Energy bounds for the spin-½ XXZ chain with bonds from the substitution A → AAB, B → BAA

An infinite chain has spins Sₙ of length ½ (ħ = 1). A bond of type A adds SˣₙSˣₙ₊₁ + SʸₙSʸₙ₊₁ + 0.5 SᶻₙSᶻₙ₊₁ to H, and one of type B adds 0.5 (SˣₙSˣₙ₊₁ + SʸₙSʸₙ₊₁) + 0.25 SᶻₙSᶻₙ₊₁. The letters are those of the infinite word that A → AAB, B → BAA generates. Bound the ground-state energy per site, e.

Bounds are rounded outwards (lower ones down, upper ones up). Gaps come from the printed bounds.

The word begins AABAABBAAAABAABBAABAAAAB. The letter counts transform by [[2, 2], [1, 1]], with leading eigenvalue 3, so A and B have frequencies 2/3 and 1/3. Counting longer words in the substituted ones gives theirs likewise. Share each term equally among the windows of three spins that hold it. H is the sum of the windows' operators, so e is at least the mean of their lowest levels.

bonds | frequency | operator | lowest level
AA | 5/12 | 0.5 (Sˣ₁Sˣ₂ + Sʸ₁Sʸ₂) + 0.25 Sᶻ₁Sᶻ₂ + 0.5 (Sˣ₂Sˣ₃ + Sʸ₂Sʸ₃) + 0.25 Sᶻ₂Sᶻ₃ | −(1 + √33)/16 ≈ −0.42154
AB | 1/4 | 0.5 (Sˣ₁Sˣ₂ + Sʸ₁Sʸ₂) + 0.25 Sᶻ₁Sᶻ₂ + 0.25 (Sˣ₂Sˣ₃ + Sʸ₂Sʸ₃) + 0.125 Sᶻ₂Sᶻ₃ | −0.33902
BA | 1/4 | 0.25 (Sˣ₁Sˣ₂ + Sʸ₁Sʸ₂) + 0.125 Sᶻ₁Sᶻ₂ + 0.5 (Sˣ₂Sˣ₃ + Sʸ₂Sʸ₃) + 0.25 Sᶻ₂Sᶻ₃ | −0.33902
BB | 1/12 | 0.25 (Sˣ₁Sˣ₂ + Sʸ₁Sʸ₂) + 0.125 Sᶻ₁Sᶻ₂ + 0.25 (Sˣ₂Sˣ₃ + Sʸ₂Sʸ₃) + 0.125 Sᶻ₂Sᶻ₃ | −(1 + √33)/32 ≈ −0.21077

So e ≥ −0.3628.

On four spins equal shares give −0.3806. Shares may depend on the word, if they still add up along the chain. These optimized and rounded ones do better:

bonds | frequency | operator | lowest level
AAA | 1/6 | 0.3 (Sˣ₁Sˣ₂ + Sʸ₁Sʸ₂) + 0.1 Sᶻ₁Sᶻ₂ + 0.4 (Sˣ₂Sˣ₃ + Sʸ₂Sʸ₃) + 0.3 Sᶻ₂Sᶻ₃ + 0.3 (Sˣ₃Sˣ₄ + Sʸ₃Sʸ₄) + 0.1 Sᶻ₃Sᶻ₄ | −0.425
AAB | 1/4 | 0.3 (Sˣ₁Sˣ₂ + Sʸ₁Sʸ₂) + 0.1 Sᶻ₁Sᶻ₂ + 0.3 (Sˣ₂Sˣ₃ + Sʸ₂Sʸ₃) + 0.2 Sᶻ₂Sᶻ₃ + 0.05 Sᶻ₃Sᶻ₄ | −0.2606
ABA | 1/6 | 0.4 (Sˣ₁Sˣ₂ + Sʸ₁Sʸ₂) + 0.2 Sᶻ₁Sᶻ₂ + 0.5 (Sˣ₂Sˣ₃ + Sʸ₂Sʸ₃) + 0.2 Sᶻ₂Sᶻ₃ + 0.4 (Sˣ₃Sˣ₄ + Sʸ₃Sʸ₄) + 0.2 Sᶻ₃Sᶻ₄ | −0.5635
ABB | 1/12 | 0.4 (Sˣ₁Sˣ₂ + Sʸ₁Sʸ₂) + 0.2 Sᶻ₁Sᶻ₂ + 0.4 (Sˣ₂Sˣ₃ + Sʸ₂Sʸ₃) + 0.2 Sᶻ₂Sᶻ₃ + 0.1 (Sˣ₃Sˣ₄ + Sʸ₃Sʸ₄) + 0.05 Sᶻ₃Sᶻ₄ | −0.3826
BAA | 1/4 | 0.3 (Sˣ₂Sˣ₃ + Sʸ₂Sʸ₃) + 0.2 Sᶻ₂Sᶻ₃ + 0.3 (Sˣ₃Sˣ₄ + Sʸ₃Sʸ₄) + 0.1 Sᶻ₃Sᶻ₄ | −0.2539
BBA | 1/12 | 0.1 (Sˣ₁Sˣ₂ + Sʸ₁Sʸ₂) + 0.4 (Sˣ₂Sˣ₃ + Sʸ₂Sʸ₃) + 0.2 Sᶻ₂Sᶻ₃ + 0.4 (Sˣ₃Sˣ₄ + Sʸ₃Sʸ₄) + 0.2 Sᶻ₃Sᶻ₄ | −(1 + √42)/20 ≈ −0.3740

So e ≥ −0.3565.

From above, cut the chain into blocks in symmetrized ground states, so that cut bonds average to zero. For example, open blocks have ground energies −0.625 for A, −0.313 for B, −1.356 for AAA, −1.082 for AAB, −1.275 for ABA and −0.972 for ABB. Optimized cuts give e ≤ −0.260 for blocks of up to 2 spins, −0.291 for 4, −0.30299 for 6, −0.308 for 8, −0.310 for 10, −0.312 for 12 and −0.313 for 14. With up to six, the main blocks are AABAA (44% of the spins), AABBA (22%) and BAAAA (11%). After 6 substitutions A and B become blocks of 729 and 729 spins that tile the chain with the frequencies of A and B. On them, matrix-product states of bond dimension 16 have energies of at most −231.74 and −231.83, so the mean energy over the mean length gives e ≤ −0.317.

In the optimized lower bounds below, each window may pass to the next any operator on their common spins, which can beat the shares printed above. A gap is the distance to −0.317, as a fraction of |e| ≈ 0.317.

spins | words | equal shares | gap | optimized | gap | time
3 | 4 | −0.3628 | 14% | −0.3628 | 14% | 0.2 s
4 | 6 | −0.3806 | 20% | −0.356 | 12% | 0.4 s
5 | 9 | −0.348 | 9.8% | −0.334 | 5.4% | 0.9 s
6 | 12 | −0.355 | 12% | −0.332 | 4.7% | 3 s

Hence −0.332 ≤ e ≤ −0.317. The lower bound comes from the optimized windows of six spins in this table, by a separate certificate that is not printed.